Ising ladder of six spins with a mode that stretches three bonds

With Pauli matrices X, Y, Z, and no cut-off on the quanta, whose energy is the unit,
H = h + a†a + gV(a + a†), g = 0.4,
h = 0.5(X₁ + X₂ + X₃ + X₄ + X₅ + X₆) + 0.5(Z₁Z₂ + Z₁Z₄ + Z₂Z₃ + Z₂Z₅ + Z₃Z₆ + Z₄Z₅ + Z₅Z₆),
V = Z₁Z₄ + Z₂Z₃ + Z₅Z₆.
Enclose the lowest energy E.

Bounds are rounded outwards (lower ones down, upper ones up). Gaps come from the printed numbers.

h has the lowest level −4.218. With |A|² = A†A, dropping |a + gV|² leaves h − 0.16V² ≥ −5.394, where
V² = 3 + 2(Z₁Z₂Z₃Z₄ + Z₁Z₄Z₅Z₆ + Z₂Z₃Z₅Z₆).
The bound ignores the commutators
C = [h, V] = −i(Y₁Z₄ + Z₁Y₄ + Y₂Z₃ + Z₂Y₃ + Y₅Z₆ + Z₅Y₆),
D = [V, C] = −2(X₁ + X₂ + X₃ + X₄ + X₅ + X₆),
C†C = 6 + 2(X₁X₄ + X₂X₃ + X₅X₆) + 2(Y₁Y₂Z₃Z₄ + Y₁Z₂Y₃Z₄ + Z₁Y₂Z₃Y₄ + Z₁Z₂Y₃Y₄ + Y₁Z₄Y₅Z₆ + Y₁Z₄Z₅Y₆ + Z₁Y₄Y₅Z₆ + Z₁Y₄Z₅Y₆ + Y₂Z₃Y₅Z₆ + Y₂Z₃Z₅Y₆ + Z₂Y₃Y₅Z₆ + Z₂Y₃Z₅Y₆).

Eigenstates have ⟨[H, Va]⟩ = ⟨(C − V)a − gV²⟩ = 0. Adding cg times this and its adjoint turns the square into |a + g(1 − c)V − gcC|², and leaves h − g²[(1 + c²)V² − c(1 − c)D + c²C†C]. Its lowest level, a lower bound on E for any c, is at least −5.378 at c = 0.03, −5.370 at 0.05, −5.362 at 0.1, −5.370 at 0.15 and −5.394 at 0.2 (near the best of eleven values tried, 20 ms in all). For c = 0.1 the operator is
h − 0.1616V² + 0.0144D − 0.0016C†C = −0.4944 + 0.4712(X₁ + X₂ + X₃ + X₄ + X₅ + X₆) + 0.5(Z₁Z₂ + Z₁Z₄ + Z₂Z₃ + Z₂Z₅ + Z₃Z₆ + Z₄Z₅ + Z₅Z₆) − 0.0032(X₁X₄ + X₂X₃ + X₅X₆) − 0.0032(Y₁Y₂Z₃Z₄ + Y₁Z₂Y₃Z₄ + Z₁Y₂Z₃Y₄ + Z₁Z₂Y₃Y₄ + Y₁Z₄Y₅Z₆ + Y₁Z₄Z₅Y₆ + Z₁Y₄Y₅Z₆ + Z₁Y₄Z₅Y₆ + Y₂Z₃Y₅Z₆ + Y₂Z₃Z₅Y₆ + Z₂Y₃Y₅Z₆ + Z₂Y₃Z₅Y₆) − 0.3232(Z₁Z₂Z₃Z₄ + Z₁Z₄Z₅Z₆ + Z₂Z₃Z₅Z₆).

The adiabatic bound works with the coordinate q = (a + a†)/2 instead. The zero-point energy of an oscillator of frequency κ gives a†a ≥ (1 − κ²)q² − (1 − κ)/2, and what is left can be minimized at each q. The lowest level of h + 0.8qV is concave in q, so it lies above its chords, and its slope is at most 2.4 in size. At q = −1.4, −1.2, …, 1.4 it is at least −4.105, −3.844, −3.641, −3.517, −3.504, −3.631, −3.885, −4.219, −4.597, −5.003, −5.425, −5.859, −6.301, −6.749, −7.202. With κ = 0.2 the worst piece is −4.061 − 2.24q + 0.96q² − 0.4, at q ≈ 1.167, so E ≥ −5.768. A finer and wider grid gives −5.767 at κ = 0.2, and a coherent state at q = 1.1 gives E ≤ −5.313.

Ritz gives −4.831 with 1 quantum, −5.114 with 2, −5.300 with 4 and −5.328306 with 8. From below, E ≥ x if every 64×64 pivot Fₙ = h + n − x − (n + 1)g²VFₙ₊₁⁻¹V is positive, where a completed square shows Fₙ ≥ n/2 for large n. With that and Ritz at 20 quanta, E is in [−5.3283711, −5.3283710] (0.1 s). Relative to the shift from h's level (≈ 1.11) the gaps are 5.9% (square), 3.0% (commutator) and 40% (adiabatic).

uncertified means | h | V² | D | C†C
lowest level at c = 0 | −4.13 | 7.91 | 3.96 | 6.65
at c = 0.1 | −4.10 | 8.05 | 3.64 | 6.61
Ritz state, with ⟨a†a⟩ ≈ 1.2 | −4.06 | 8.17 | 3.31 | 6.86

As g varies, with the lower bounds on the left:
g | square | commutator (c) | adiabatic (κ) | E | coherent state
0.1 | −4.285 | −4.280 (0.15) | −4.468 (0.75) | [−4.276, −4.275] | −4.270
0.2 | −4.491 | −4.476 (0.15) | −4.782 (0.5) | [−4.460, −4.459] | −4.446
0.3 | −4.854 | −4.829 (0.1) | −5.199 (0.3) | [−4.801, −4.800] | −4.784
0.4 | −5.394 | −5.362 (0.1) | −5.767 (0.2) | [−5.329, −5.328] | −5.313
0.6 | −7.046 | −7.017 (0.05) | −7.455 (0.1) | [−6.982, −6.981] | −6.971
0.8 | −9.470 | −9.444 (0.05) | −9.903 (0.05) | [−9.418, −9.417] | −9.412